Ground state of 6 logarithmic charges on the half-line x > −4 beside 2 fixed charges

6 classical unit charges move on the half-line x > −4, with the pair energy −ln|x − x′|. Each also has the energy U(x) = x − ln|x + 4| − 2 ln|x|, from a uniform field, a charge 1 fixed at −4 and a charge 2 fixed at 0. Find the lowest energy E₀, and how many charges lie on each side of 0.

Bounds, including the cost of any other n, are rounded outwards (lower ones down, upper ones up). Gaps come from the printed bounds.

With the order fixed, and the number n of charges left of 0, every term is convex, so the energy lies above its tangent plane and a stationary point is that sector's minimum. Following Stieltjes, let y = Π(x − x_i). The force on x_i from the other mobile charges is y″/(2y′), and must equal U′ = 1 − 1/(x + 4) − 2/x. So (x² + 4x)y″ + (−2x² − 2x + 16)y′ vanishes at all 6 zeros of y, and is a multiple of y. The leading power fixes the factor as −12x + λ, with λ still free.

Moving −12xy to the left leaves a tridiagonal eigenvalue problem for λ:
1 ↦ 12x
x ↦ 10x² − 2x + 16
x² ↦ 8x³ − 2x² + 40x
x³ ↦ 6x⁴ + 72x²
x⁴ ↦ 4x⁵ + 4x⁴ + 112x³
x⁵ ↦ 2x⁶ + 10x⁵ + 160x⁴
x⁶ ↦ 18x⁶ + 216x⁵
The leading minors of λ minus this matrix, by the three-term recursion, are
λ
λ² + 2λ − 192
λ³ + 4λ² − 588λ − 384
λ⁴ + 4λ³ − 1164λ² − 1536λ + 110592
λ⁵ − 1852λ³ + 432λ² + 511872λ − 184320
λ⁶ − 10λ⁵ − 2492λ⁴ + 16392λ³ + 1252512λ² − 4320000λ − 68935680
λ⁷ − 28λ⁶ − 2744λ⁵ + 61248λ⁴ + 1757520λ³ − 27051840λ² − 212304384λ + 1320468480

The last has 7 real roots. Each gives a y with a different n, as isolating its zeros in interval arithmetic shows, so every sector is covered. Σx and E use the unrounded zeros.
λ | Σx | zeros | n | E, at least
−41.74 | 29.87 | 0.757, 1.78, 3.209, 5.12, 7.68, 11.325 | 0 | −18.5194
−24.97 | 21.485 | −3.554, 1.05, 2.415, 4.29, 6.827, 10.458 | 1 | −28.2721
−9.652 | 13.826 | −3.702, −2.939, 1.545, 3.408, 5.942, 9.573 | 2 | −34.3043
4.492 | 6.754 | −3.771, −3.215, −2.28, 2.394, 4.982, 8.644 | 3 | −37.120777
18.255 | −0.128 | −3.812, −3.366, −2.656, −1.665, 3.795, 7.576 | 4 | −36.9865
32.773 | −7.386 | −3.842, −3.471, −2.891, −2.116, −1.184, 6.117 | 5 | −33.8852
48.843 | −15.421 | −3.865, −3.551, −3.065, −2.424, −1.663, −0.853 | 6 | −27.5062
Each sector attains its E, so −37.120777 ≤ E₀ ≤ −37.120776, with n = 3. Any other n costs at least 0.13 more. For n = 3, y ≈ x⁶ − 6.754x⁵ − 44.70x⁴ + 176.4x³ + 724.9x² − 799.8x − 2849.

Cluster bounds, for comparison. Averaging over all subsets of m charges, E is 30/(m(m − 1)) times the mean energy of a subset in the weaker field tU, with t = (m − 1)/5. The same equation gives a subset's minimum. The last column is the gap per pair, relative to the unit coupling.
m | t | best positions | minimum | factor | lower bound | gap
2 | 1/5 | −3.526, 5.669 | −3.29261 | 15 | −49.390 | 82%
3 | 2/5 | −3.711, −2.203, 5.966 | −8.52743 | 5 | −42.638 | 37%
4 | 3/5 | −3.709, −2.605, 3.013, 7.76 | −16.00119 | 5/2 | −40.003 | 19%
5 | 4/5 | −3.775, −3.127, −2.02, 3.474, 7.659 | −25.69243 | 3/2 | −38.539 | 9.5%